Nucleation of superconductivity in a film in a stepped magnetic field

The linearized Ginzburg–Landau operator H = −∂²/∂x² + (−i∂/∂y − A(x))² acts in the continuum strip, with ∂ψ/∂x = ½ψ at x = 0 and ∂ψ/∂x = 0 at x = 3. The field B = A′ is 0.5 for 0 < x < 1 and 0 for 1 < x < 3, and A(0) = 0. Enclose E, the bottom of the spectrum.

Bounds are rounded outwards (lower ones down, upper ones up), and the least values of G and the parabolas' minima are rounded down. Gaps come from the printed numbers.

Here A = ½x and 0.5 in turn. For ψ = e^(iky)f(x), the potential for f is (A − k)², with lowest level E(k).

From above, take f = 39 + 20x − 4x² on 0 < x < 3.
x | ∫f² | ∫f′² | ∫Af² | ∫A²f²
0 to 1 | 34403/15 | 784/3 | 7639/12 | 93473/420
1 to 3 | 114286/15 | 224/3 | 57143/15 | 57143/30
The best k is ⟨A⟩ ≈ 0.44853, with energy 0.03390 + 0.21461 − 0.20118 + 0.07672 (the last from the boundary), so E ≤ 0.125.

At k = 0.5, for any continuous F, expanding ∫(f′ + Ff)² ≥ 0 bounds E(k) by the least of G = F′ − F² + (A − 0.5)².
x | F | G | least
0 to 0.25 | −0.5 + 0.2x | 0.2 − 0.3x + 0.21x² | 0.138
0.25 to 0.5 | −0.5 + 0.2x | 0.2 − 0.3x + 0.21x² | 0.102
0.5 to 0.75 | −0.52 + 0.24x | 0.2196 − 0.2504x + 0.1924x² | 0.138
0.75 to 1 | −0.49 + 0.2x | 0.2099 − 0.304x + 0.21x² | 0.100
1 to 1.25 | −0.49 + 0.2x | −0.0401 + 0.196x − 0.04x² | 0.115
1.25 to 1.5 | −0.44 + 0.16x | −0.0336 + 0.1408x − 0.0256x² | 0.102
1.5 to 1.75 | −0.44 + 0.16x | −0.0336 + 0.1408x − 0.0256x² | 0.120
1.75 to 2 | −0.44 + 0.16x | −0.0336 + 0.1408x − 0.0256x² | 0.134
2 to 2.25 | −0.36 + 0.12x | −0.0096 + 0.0864x − 0.0144x² | 0.105
2.25 to 2.5 | −0.36 + 0.12x | −0.0096 + 0.0864x − 0.0144x² | 0.111
2.5 to 2.75 | −0.36 + 0.12x | −0.0096 + 0.0864x − 0.0144x² | 0.116
2.75 to 3 | −0.36 + 0.12x | −0.0096 + 0.0864x − 0.0144x² | 0.119
The boundary terms have the right sign, as F(0) = −0.5 ≥ −0.5 and F(3) = 0 ≤ 0, so E(0.5) ≥ 0.100, against an uncertified estimate of 0.122.

A ranges from 0 to 0.5, and beyond those k the potential only rises. In between, E(k) − k² is a minimum of functions linear in k, so it's concave and lies above its chords. Fine step potentials bound E(k) at each node:
k | E(k) ≥ | parabola below E back to the last node (rounded) | its minimum
0 | 0.323 | – | –
0.5 | 0.122 | k² − 0.9020k + 0.3230 | 0.119 at 0.45
The weakest stretch, 0 to 0.5, gives E ≥ 0.119.

Finite elements at k = 0.456 give E ≤ 0.120458. Adding nodes where the bound is weakest, with each E(k) bounded to five places:
nodes | weakest k | lower | gap/max abs(B) | seconds
2 | 0.45 | 0.11994 | 0.0010 | 0.06
4 | 0.46 | 0.120442 | 3.2e-5 | 0.1
With 4 nodes, the parabolas stay above the unrounded upper bound outside [0.4, 0.46], so any minimizing k lies there.

At k = 0.456, ⟨x⟩ ≈ 1.78, ⟨(A − k)²⟩ ≈ 0.0116 and E″ ≈ 2.0, and the regions hold 0.2000 and 0.8000 of the state (uncertified).